Beyond T2 with three-electron density matrices: cyclopropenone (C₃H₂O) with C1–C2 and C1–C3 at 1.6 Å, (8e, 8o)

The model geometry is planar C2v, with these bond lengths in Å: C1–O 1.19; C1–C2, C1–C3 1.43; C2–C3 1.35; C2–H1, C3–H2 1.07. Angle: H1–C2–C1 153°. From there C1–C2 and C1–C3 are set to 1.6 Å, with the other exactly given coordinates fixed. H is the Coulomb Hamiltonian of 8 electrons in the 8 natural orbitals of a ¹A₁ CASSCF/cc-pVDZ solution, with 10 inner orbitals (7 a₁, 3 b₂) kept full. This finite model is defined by its integrals in double precision, and its lower bounds say nothing about the continuum.

Orbitals (C2v labels; main atomic weights):
1 (a₁): σ(C1–C2, C1–C3); C2/C3 2p 50%, C1 2s 26%
2 (b₁): π(C1–O); O 2p 51%, C1 2p 38%
3 (b₂): mixed; C2/C3 2p 41%, C1 2p 39%
4 (b₁): π(C2–C3); C2/C3 2p 80%, O 2p 19%
5 (a₂): π*(C2–C3); C2/C3 2p 100%
6 (b₁): π*(C1–O); C1 2p 60%, O 2p 29%
7 (a₁): σ*(C1–C2, C1–C3); C1 2s 37%, C2/C3 2p 30%, C2/C3 2s 17%
8 (b₂): σ*(C1–C2, C1–C3); C1 2p 47%, C2/C3 2p 33%

The determinant Φ with occupations |22220000⟩ lies at −189.5098 hartree. E is H's lowest singlet eigenvalue, in millihartree (mEh) from there, and −E will be called the correlation energy. How much of the gap that the two-electron conditions leave do the four three-electron conditions close, and which of them matter?

Energy bounds are rounded outwards (lower ones down, upper ones up). The gaps and percentages that follow come from the printed numbers, except the last sentence's shares, which are rounded to add up to 100%.

⟨H⟩ is linear in the one- and two-electron density matrices (the moments), so its minimum under conditions that every state obeys is a lower bound, here certified in interval arithmetic. The minimizing moments are called the optimum. With annihilators a, occupations n = a†a and their total N, ⟨B†B⟩ ≥ 0 for any linear combination B of monomials aa (D), a†a† (Q) or a†a (G). For aaa (T1) or a†aa (T2), the three-electron terms cancel in ⟨B†B + BB†⟩ ≥ 0. The moments are spin-invariant, and obey the sum rules ⟨X(N − 8)⟩ = ⟨XS_z⟩ = 0 for X = 1 or a†a.

Full CI (468 ¹A₁ functions) gives a state Ψ with the leading weights |22220000⟩ 0.897, |22202000⟩ 0.021, |20220200⟩ 0.015, |12120011⟩ 0.013, |22111010⟩ 0.0084, |21210200⟩ 0.0071. Ψ proves E ≤ −122.4228 and is numerically exact, so a lower bound's gap to that is its own slack. With two-electron moments alone:
conditions | E ≥ | gap | gap over −E | seconds
DQG | −142.7 | 20.2772 | 17% | 0.2
DQG+T1 | −129.40 | 6.9772 | 5.7% | 0.4
DQG+T1+T2 | −123.276 | 0.8532 | 0.70% | 2.1

T1 and T2 each ask only that a sum of two squares be positive. With three-electron moments as further unknowns, each square can be held positive alone: ⟨B†B⟩ ≥ 0 for B of type aaa (D3) and a†a†a† (Q3), which add up to T1, and a†aa (E3) and a†a†a (F3), which add up to T2. The sum rules, now also with X = a†a†aa, tie the 56 electron triples to the 28 pairs. The unknowns grow from 319 to 4,361, and the new conditions are matrices of these sizes, by spatial symmetry.
operators | a₁ | a₂ | b₁ | b₂
D3, Q3, spin 1/2 | 42 | 41 | 43 | 42
D3, Q3, spin 3/2 | 14 | 17 | 11 | 14
E3, F3, spin 1/2 | 128 | 124 | 132 | 128
E3, F3, spin 3/2 | 56 | 58 | 54 | 56

Each line below adds some of them to DQG+T1+T2. An eigenvalue is the least value of a condition's mean square over B with coefficients of norm 1, and the last column has those below −10⁻⁵ of the conditions left out, at the optimum found. That optimum is uncertified. Its three-electron moments do not enter ⟨H⟩ and need not be unique, so one violated inequality can sometimes be mended at no cost, even where the whole condition cannot.
added | E ≥ | gap over −E | share of the DQG+T1+T2 gap closed | seconds | eigenvalues
D3 and Q3 | −123.275 | 0.70% | 0.1% | 68 | E3 −0.0045, F3 −0.0041
E3 | −122.797 | 0.31% | 56% | 72 | D3 −0.00004, Q3 −0.0010, F3 −0.0014
F3 | −122.846 | 0.35% | 50% | 74 | D3 −0.0013, Q3 −0.00002, E3 −0.0022
E3 and F3 | −122.5545 | 0.11% | 85% | 74 | D3 −0.00005, Q3 −0.00002
all four | −122.5519 | 0.11% | 85% | 76 | –

With D3 and Q3, the optimum violates E3, for example on orbitals 2 [π(C1–O)], 5 [π*(C2–C3)] and 6 [π*(C1–O)]. Take B₁ = a†₆↓a₅↓a₂↑ and B₂ = a†₂↓a₆↑a₅↓.
rounded mean of | Ψ | optimum
B₁†B₁ = n₂↑n₅↓(1−n₆↓) = n₂↑n₅↓ − n₂↑n₅↓n₆↓ | 0.03124 | 0.03194
B₂†B₂ = (1−n₂↓)n₅↓n₆↑ | 0.00098 | 0.00064
B₁†B₂ = n₅↓a†₂↑a†₂↓a₆↓a₆↑ | −0.00478 | −0.00489
In the last column the cross term's size exceeds the Cauchy–Schwarz limit √(0.03194×0.00064) = 0.00452. For B = B₁ + 6B₂, ⟨B†B⟩ = 0.03194 + 36×0.00064 − 12×0.00489 = −0.00370, against 0.00916 in Ψ. T2 lets this pass, because the optimum's ⟨BB†⟩ is about 32, which makes up for it. Imposing this 2×2 block alone gains next to nothing.

With E3, the optimum violates F3, for example on orbitals 1 [σ(C1–C2, C1–C3)], 2 [π(C1–O)] and 4 [π(C2–C3)]. Take B₁ = a†₁↑a†₄↑a₂↓, B₂ = a†₁↑a†₂↑a₄↓ and B₃ = a†₁↑a†₂↑a₂↓.
rounded mean of | Ψ | optimum
B₁†B₁ = (1−n₁↑)n₂↓(1−n₄↑) = n₂↓ − n₁↑n₂↓ − n₂↓n₄↑ + n₁↑n₂↓n₄↑ | 0.00103 | 0.00096
B₂†B₂ = (1−n₁↑)(1−n₂↑)n₄↓ | 0.00038 | 0.00060
B₃†B₃ = (1−n₁↑)(1−n₂↑)n₂↓ | 0.00020 | 0.00018
B₁†B₂ = −(1−n₁↑)a†₂↑a†₂↓a₄↓a₄↑ | −0.00013 | −0.00023
B₁†B₃ = −(1−n₁↑)n₂↓a†₂↑a₄↑ | 0.00033 | 0.00045
B₂†B₃ = (1−n₁↑)(1−n₂↑)a†₄↓a₂↓ | 0.00008 | 0.00022
For B = B₁ + B₂ − 2B₃, the last column gives ⟨B†B⟩ = 0.00096 + 0.00060 + 4×0.00018 − 2×0.00023 − 4×0.00045 − 4×0.00022 = −0.00086, against 0.00031 in Ψ. T2 lets this pass, because the optimum's ⟨BB†⟩ is about 0.0089, which makes up for it. Imposing this 3×3 block alone gains next to nothing.

With F3, the optimum violates E3, for example on orbitals 3 [mixed], 4 [π(C2–C3)], 5 [π*(C2–C3)], 6 [π*(C1–O)] and 8 [σ*(C1–C2, C1–C3)]. Take B₁ = a†₄↓a₅↑a₃↑, B₂ = a†₅↓a₈↑a₆↑ and B₃ = a†₆↓a₈↑a₅↑.
rounded mean of | Ψ | optimum
B₁†B₁ = n₃↑(1−n₄↓)n₅↑ = n₃↑n₅↑ − n₃↑n₄↓n₅↑ | 0.02483 | 0.02499
B₂†B₂ = (1−n₅↓)n₆↑n₈↑ | 0.00118 | 0.00126
B₃†B₃ = n₅↑(1−n₆↓)n₈↑ | 0.00084 | 0.00090
B₁†B₂ = a†₃↑a†₅↑a₄↓a†₅↓a₈↑a₆↑ = −a†₃↑a†₅↑a†₅↓a₈↑a₆↑a₄↓ | 0.00374 | 0.00382
B₁†B₃ = −n₅↑a†₃↑a†₆↓a₈↑a₄↓ | 0.00004 | 0.00005
B₂†B₃ = −n₈↑a†₆↑a†₆↓a₅↓a₅↑ | −0.00001 | −0.00115
For B = B₁ − 4B₂ − 4B₃, the last column gives ⟨B†B⟩ = 0.02499 + 16×0.00126 + 16×0.00090 − 8×0.00382 − 8×0.00005 − 32×0.00115 = −0.00821, against 0.02659 in Ψ. T2 lets this pass, because the optimum's ⟨BB†⟩ is about 0.91, which makes up for it. Imposing this 3×3 block alone gains next to nothing.

The optima can be compared with Ψ. In this selection, n with no arrow counts both spins, and S is an orbital's spin.
rounded mean of | Ψ | all four | DQG+T1+T2 | DQG
n₁ | 1.968 | 1.968 | 1.967 | 1.958
n₂ | 1.949 | 1.949 | 1.949 | 1.942
n₃ | 1.947 | 1.946 | 1.945 | 1.935
n₄ | 1.921 | 1.921 | 1.919 | 1.912
n₅ | 0.070 | 0.070 | 0.071 | 0.082
n₆ | 0.062 | 0.062 | 0.062 | 0.067
n₇ | 0.046 | 0.047 | 0.048 | 0.057
n₈ | 0.037 | 0.037 | 0.038 | 0.047
a†₅↑a†₅↓a₄↓a₄↑ | −0.146 | −0.146 | −0.147 | −0.157
a†₆↑a†₆↓a₂↓a₂↑ | −0.126 | −0.126 | −0.126 | −0.131
a†₈↑a†₈↓a₃↓a₃↑ | −0.085 | −0.085 | −0.086 | −0.092
S₂·S₄ | −0.009 | −0.009 | −0.009 | −0.006
S₁·S₃ | −0.009 | −0.009 | −0.009 | −0.012

So −122.5519 ≤ E ≤ −122.4228. The three-electron conditions divide the gap by about 0.8532/0.1291 = 6.6, for 36 times the run time. What is left is the sum of the certificate's squares in Ψ. In the one found, before rounding, E3 holds 49%, F3 holds 47% and the others 4%.